Borromean windows of AAAAAA and its parts, in barrier-ringed wells

Particles move in the three-dimensional continuum at zero total momentum, with H = Σkᵢpᵢ² + gΣxᵢⱼ v(rᵢⱼ), p = −i∇ and v(r) = −exp(−r²) + 0.1 exp(−(r/2)²). Here k = ħ²/2m is 1/2 for A, and x is 1 for AA. Like particles are bosons. For AAA, AAAA, AAAAA and AAAAAA, numbered as written, bound the critical g above which H has negative spectrum. Which can be bound while none of their parts is?

Bounds are rounded outwards (lower ones down, upper ones up), which can only narrow a proved window. The table's ratios come from the printed bounds, and are also rounded outwards.

Counting nodes at zero energy shows that p² + gv first binds at g₀ ∈ [3.879, 3.8791]. So a pair binds at g₀(kᵢ + kⱼ)/x, which is in [3.879, 3.880] for AA.
If the kinetic energy T is at least Σaᵢⱼpᵢⱼ², with each pᵢⱼ conjugate to rᵢⱼ, then H ≥ 0 for g ≤ g₀ min(a/x). The naive shares (kᵢ + kⱼ)/(number of bodies − 1) drop each pair's overall motion, and Hall and Post's (kᵢ + kⱼ)(mᵢ + mⱼ)/Σm do not. Shares and their equations are exact rationals, used unrounded, and decimals of a/x are rounded down. In the other direction, a trial state has negative energy above g = ⟨T⟩/⟨−Σxv⟩.

AAA. For AA, the naive a/x = 1/2 gives 1.939, and Hall and Post's 2/3 gives 2.586. A Gaussian with ⟨r²⟩ ≈ 1.99 has ⟨T⟩ ≤ 2.262 and ⟨Σxv⟩ ≤ −0.6500, so its energy is negative from g = 3.480.

AAAA. For AA, the naive a/x = 1/3 gives 1.293, and Hall and Post's 1/2 gives 1.939. A Gaussian with ⟨r²⟩ ≈ 1.99 has ⟨T⟩ ≤ 3.392 and ⟨Σxv⟩ ≤ −1.300, so its energy is negative from g = 2.610.

AAAAA. For AA, the naive a/x = 1/4 gives 0.969, and Hall and Post's 2/5 gives 1.551. A Gaussian with ⟨r²⟩ ≈ 1.99 has ⟨T⟩ ≤ 4.523 and ⟨Σxv⟩ ≤ −2.166, so its energy is negative from g = 2.089.

AAAAAA. For AA, the naive a/x = 1/5 gives 0.775, and Hall and Post's 1/3 gives 1.293. A Gaussian with ⟨r²⟩ ≈ 1.99 has ⟨T⟩ ≤ 5.653 and ⟨Σxv⟩ ≤ −3.250, so its energy is negative from g = 1.740.

Sums of correlated Gaussians (their number and time in brackets) give upper bounds. The last column is the critical g relative to the g at which one of the cluster's pairs first binds, so it is at most 1.
cluster | critical g ≥ | ≤, small basis | ≤, large basis | ratio
AAA | 2.586 | 3.010 (8, 0.2 s) | 3.009 (32, 2.6 s) | [0.666, 0.776]
AAAA | 1.939 | 2.359 (6, 0.9 s) | 2.358 (28, 16 s) | [0.499, 0.608]
AAAAA | 1.551 | 1.926 (5, 5.8 s) | 1.926 (12, 32 s) | [0.399, 0.497]
AAAAAA | 1.293 | 1.625 (4, 59 s) | 1.624 (7, 143 s) | [0.333, 0.419]
AAA is bound with no bound part for 3.009 < g ≤ 3.879. AAAA is bound with no bound part for 2.358 < g ≤ 2.586. AAAAA is bound with no bound part for 1.926 < g ≤ 1.939. AAAAAA has negative spectrum before any pair does, but AAAAA is only excluded up to 1.551, so which of them binds first is undecided.